Ground-state bootstrap of a soft mode with three components

On the whole of ℝ³, with ħ = 1, H = ½(p_x² + p_y² + p_z²) + V and
  V = −3(x² + y² + z²) + 0.25(x² + y² + z²)² + 3(x²y² + x²z² + y²z²) + 0.1(x² + y² + z²)³.
Bound the ground energy E₀ on both sides.

Bounds, including derived ones, are rounded outwards (lower ones down, upper ones up). Widths, growth factors and percentages come from the printed numbers, and keep two significant digits.

Expanded, V = 0.1x⁶ + 0.3x⁴y² + 0.3x⁴z² + 0.3x²y⁴ + 0.6x²y²z² + 0.3x²z⁴ + 0.1y⁶ + 0.3y⁴z² + 0.3y²z⁴ + 0.1z⁶ + 0.25x⁴ + 3.5x²y² + 3.5x²z² + 0.25y⁴ + 3.5y²z² + 0.25z⁴ − 3x² − 3y² − 3z². The ground state is invariant under z → −z, y → −y, x → −x, (y, z) → (z, y) and (x, y) → (y, x). The partial derivatives of V are
  V_x = 0.6x⁵ + 1.2x³y² + 1.2x³z² + 0.6xy⁴ + 1.2xy²z² + 0.6xz⁴ + x³ + 7xy² + 7xz² − 6x
  V_y = 0.6x⁴y + 1.2x²y³ + 1.2x²yz² + 0.6y⁵ + 1.2y³z² + 0.6yz⁴ + 7x²y + y³ + 7yz² − 6y
  V_z = 0.6x⁴z + 1.2x²y²z + 1.2x²z³ + 0.6y⁴z + 1.2y²z³ + 0.6z⁵ + 7x²z + 7y²z + z³ − 6z
Stationarity, ⟨[H, O]⟩ = 0, gives
  O = xp_x: ⟨p_x²⟩ = 0.6⟨x⁶⟩ + 1.2⟨x⁴y²⟩ + 1.2⟨x⁴z²⟩ + 0.6⟨x²y⁴⟩ + 1.2⟨x²y²z²⟩ + 0.6⟨x²z⁴⟩ + ⟨x⁴⟩ + 7⟨x²y²⟩ + 7⟨x²z²⟩ − 6⟨x²⟩
So E₀ = ⟨ε⟩, with ε = 0.4x⁶ + 1.2x⁴y² + 1.2x⁴z² + 1.2x²y⁴ + 2.4x²y²z² + 1.2x²z⁴ + 0.4y⁶ + 1.2y⁴z² + 1.2y²z⁴ + 0.4z⁶ + 0.75x⁴ + 10.5x²y² + 10.5x²z² + 0.75y⁴ + 10.5y²z² + 0.75z⁴ − 6x² − 6y² − 6z².

Every state has ⟨O†O⟩ ≥ 0, and the ground state also has ⟨O†[H, O]⟩ ≥ 0, as O cannot lower its energy. For O = ∂_x + W, with a polynomial W, these are ⟨P⟩ ≥ 0 and ⟨N⟩ ≥ 0, where
  P = xV_x + W² − W_x, N = ½V_xx − 2WV_x + 0.5|∇W|², and likewise in the other variables.

From below:
  O = ∂_x + 1.1x − 0.3x³ + 0.8xy² + 0.8xz²: P₁ = 0.69x⁶ + 0.72x⁴y² + 0.72x⁴z² + 1.24x²y⁴ + 2.48x²y²z² + 1.24x²z⁴ + 0.34x⁴ + 8.76x²y² + 8.76x²z² − 3.89x² − 0.8y² − 0.8z² − 1.1
  O = ∂_y + 1.1y + 0.8x²y − 0.3y³ + 0.8yz²: P₂ = 1.24x⁴y² + 0.72x²y⁴ + 2.48x²y²z² + 0.69y⁶ + 0.72y⁴z² + 1.24y²z⁴ + 8.76x²y² + 0.34y⁴ + 8.76y²z² − 0.8x² − 3.89y² − 0.8z² − 1.1
  O = ∂_z + 1.1z + 0.8x²z + 0.8y²z − 0.3z³: P₃ = 1.24x⁴z² + 2.48x²y²z² + 0.72x²z⁴ + 1.24y⁴z² + 0.72y²z⁴ + 0.69z⁶ + 8.76x²z² + 8.76y²z² + 0.34z⁴ − 0.8x² − 0.8y² − 3.89z² − 1.1
  ε − 0.5P₁ − 0.5P₂ − 0.5P₃ = 0.055x⁶ + 0.22x⁴y² + 0.22x⁴z² + 0.22x²y⁴ − 1.32x²y²z² + 0.22x²z⁴ + 0.055y⁶ + 0.22y⁴z² + 0.22y²z⁴ + 0.055z⁶ + 0.58x⁴ + 1.74x²y² + 1.74x²z² + 0.58y⁴ + 1.74y²z² + 0.58z⁴ − 3.255x² − 3.255y² − 3.255z² + 1.65
This equals −2.2 + Σ vᵀGv, where the positive pivots of G's Gaussian elimination show that it is a sum of squares:
  v = (z², y², x², 1), G = [0.812, 0.8102, 0.8102, −1.7525; 0.8102, 0.812, 0.8102, −1.7525; 0.8102, 0.8102, 0.812, −1.7525; −1.7525, −1.7525, −1.7525, 3.85], pivots ≈ 0.81, 0.0036, 0.0027, 0.062
  v = (xz², xy², x³, x), G = [0.2488, −0.22, −0.0145, 0.0299; −0.22, 0.2488, −0.0145, 0.0299; −0.0145, −0.0145, 0.055, −0.116; 0.0299, 0.0299, −0.116, 0.25], pivots ≈ 0.25, 0.054, 0.040, 0.0053
  v = (yz², y³, x²y, y), G = [0.2488, −0.0145, −0.22, 0.0299; −0.0145, 0.055, −0.0144, −0.116; −0.22, −0.0144, 0.249, 0.0299; 0.0299, −0.116, 0.0299, 0.25], pivots ≈ 0.25, 0.054, 0.041, 0.0053
  v = (z³, y²z, x²z, z), G = [0.055, −0.0144, −0.0144, −0.116; −0.0144, 0.249, −0.22, 0.0299; −0.0144, −0.22, 0.249, 0.0299; −0.116, 0.0299, 0.0299, 0.25], pivots ≈ 0.055, 0.25, 0.041, 0.0053
Hence E₀ ≥ −2.2.

From above:
  O = ∂_x + 2.9x: N₄ = −3.48x⁶ − 6.96x⁴y² − 6.96x⁴z² − 3.48x²y⁴ − 6.96x²y²z² − 3.48x²z⁴ − 4.3x⁴ − 38.8x²y² − 38.8x²z² + 0.3y⁴ + 0.6y²z² + 0.3z⁴ + 36.3x² + 3.5y² + 3.5z² + 1.205
  O = ∂_y + 2.9y: N₅ = −3.48x⁴y² − 6.96x²y⁴ − 6.96x²y²z² − 3.48y⁶ − 6.96y⁴z² − 3.48y²z⁴ + 0.3x⁴ − 38.8x²y² + 0.6x²z² − 4.3y⁴ − 38.8y²z² + 0.3z⁴ + 3.5x² + 36.3y² + 3.5z² + 1.205
  O = ∂_z + 2.9z: N₆ = −3.48x⁴z² − 6.96x²y²z² − 6.96x²z⁴ − 3.48y⁴z² − 6.96y²z⁴ − 3.48z⁶ + 0.3x⁴ + 0.6x²y² − 38.8x²z² + 0.3y⁴ − 38.8y²z² − 4.3z⁴ + 3.5x² + 3.5y² + 36.3z² + 1.205
  −ε − 0.13N₄ − 0.13N₅ − 0.13N₆ = 0.0524x⁶ + 0.1572x⁴y² + 0.1572x⁴z² + 0.1572x²y⁴ + 0.3144x²y²z² + 0.1572x²z⁴ + 0.0524y⁶ + 0.1572y⁴z² + 0.1572y²z⁴ + 0.0524z⁶ − 0.269x⁴ − 0.49x²y² − 0.49x²z² − 0.269y⁴ − 0.49y²z² − 0.269z⁴ + 0.371x² + 0.371y² + 0.371z² − 0.46995
This equals −0.46995 + Σ vᵀGv:
  v = (xz², xy², x³, x), G = [0.0772, 0.0532, 0.0401, −0.125; 0.0532, 0.0772, 0.0401, −0.125; 0.0401, 0.0401, 0.0524, −0.1345; −0.125, −0.125, −0.1345, 0.371], pivots ≈ 0.077, 0.041, 0.028, 0.012
  v = (yz², y³, x²y, y), G = [0.0772, 0.0401, 0.052, −0.125; 0.0401, 0.0524, 0.04, −0.1345; 0.052, 0.04, 0.077, −0.12; −0.125, −0.1345, −0.12, 0.371], pivots ≈ 0.077, 0.032, 0.037, 0.014
  v = (z³, y²z, x²z, z), G = [0.0524, 0.04, 0.04, −0.1345; 0.04, 0.077, 0.052, −0.12; 0.04, 0.052, 0.077, −0.12; −0.1345, −0.12, −0.12, 0.371], pivots ≈ 0.052, 0.046, 0.037, 0.017
Hence E₀ ≤ 0.46995.

Give weight 1 to x, y and z and weight 3 to each momentum. Both conditions, for all O up to a total weight, and stationarity, for products of two such O, form a semidefinite program in the moments. Its least and greatest ⟨H⟩ bound E₀, and its duals are checked exactly. The width between the bounds is relative to the zero-point energy, E₀ − min V ≈ 3.86.

constraints | free moments | lower | upper | width | seconds
⟨V⟩ with position moments only | 6 | −4.3790 | none | — | 0.04
weight 3, without ⟨O†[H, O]⟩ ≥ 0 | 6 | −2.09 | none | — | 0.08
weight 3 (23 operators) | 8 | −2.09 | 0.42 | 0.65 | 0.1
weight 4 (47 operators) | 16 | −0.68 | 0.21 | 0.23 | 0.3
weight 5 (86 operators) | 26 | −0.540 | −0.08 | 0.12 | 0.7
weight 6 (150 operators) | 40 | −0.51984 | −0.40 | 0.031 | 1
weight 7 (249 operators) | 61 | −0.519187 | −0.51890 | 7.4×10⁻⁵ | 4
weight 8 (393 operators) | 88 | −0.5191657 | −0.5191619 | 9.8×10⁻⁷ | 18
weight 9 (602 operators) | 123 | −0.51916459 | −0.51916455 | 1.0×10⁻⁸ | 54

Trial states give E₀ ≤ −0.14 (Hartree product) and E₀ ≤ −0.5191631 (24 oscillator states a variable). The bootstrap's upper bound passes the first at weight 6.

With constraints left out at weight 7, each bound's distance from the opposite end of the best interval, [−0.51916459, −0.51916455], grows by the factor in brackets:

restriction | lower | upper
momenta appear in no product | −0.548 (×1300) | 0.33 (×3200)
no product of two momenta | −0.51948 (×14) | −0.23 (×1100)
no O above weight 3 mixes variables | −1.08 (×25000) | 0.36 (×3300)
no O above weight 3 mixes three variables | −0.51931 (×6.5) | −0.492 (×100)
⟨O†O⟩ only to weight 6 | −0.51932 (×6.9) | −0.5168 (×8.9)

The same constraints bound other means. The further columns are uncertified.

mean of | certified at weight 7 | a loose optimum at weight 3, without ⟨O†[H, O]⟩ ≥ 0 | Hartree product state
x² | [0.44607, 0.44614] | 0.7241 | 0.36
x²y² | [0.12813, 0.12817] | 0.073 | 0.13
x⁴ | [0.56235, 0.56254] | 1.426 | 0.33
p_x² | [0.78407, 0.78432] | 0.82 | 0.73

The loose optimum has ⟨x⁴⟩/⟨x²⟩² = 2.72, while the true ratio is in [2.825, 2.828]. The variance of x is at least 0.446, so the dipole sum rule makes its polarizability at least 4 × 0.446² ≥ 0.795. A Gaussian with variances 0.34, 0.34 and 0.34 gives E₀ ≤ −0.070, above the best upper bound by 12% of the zero-point energy.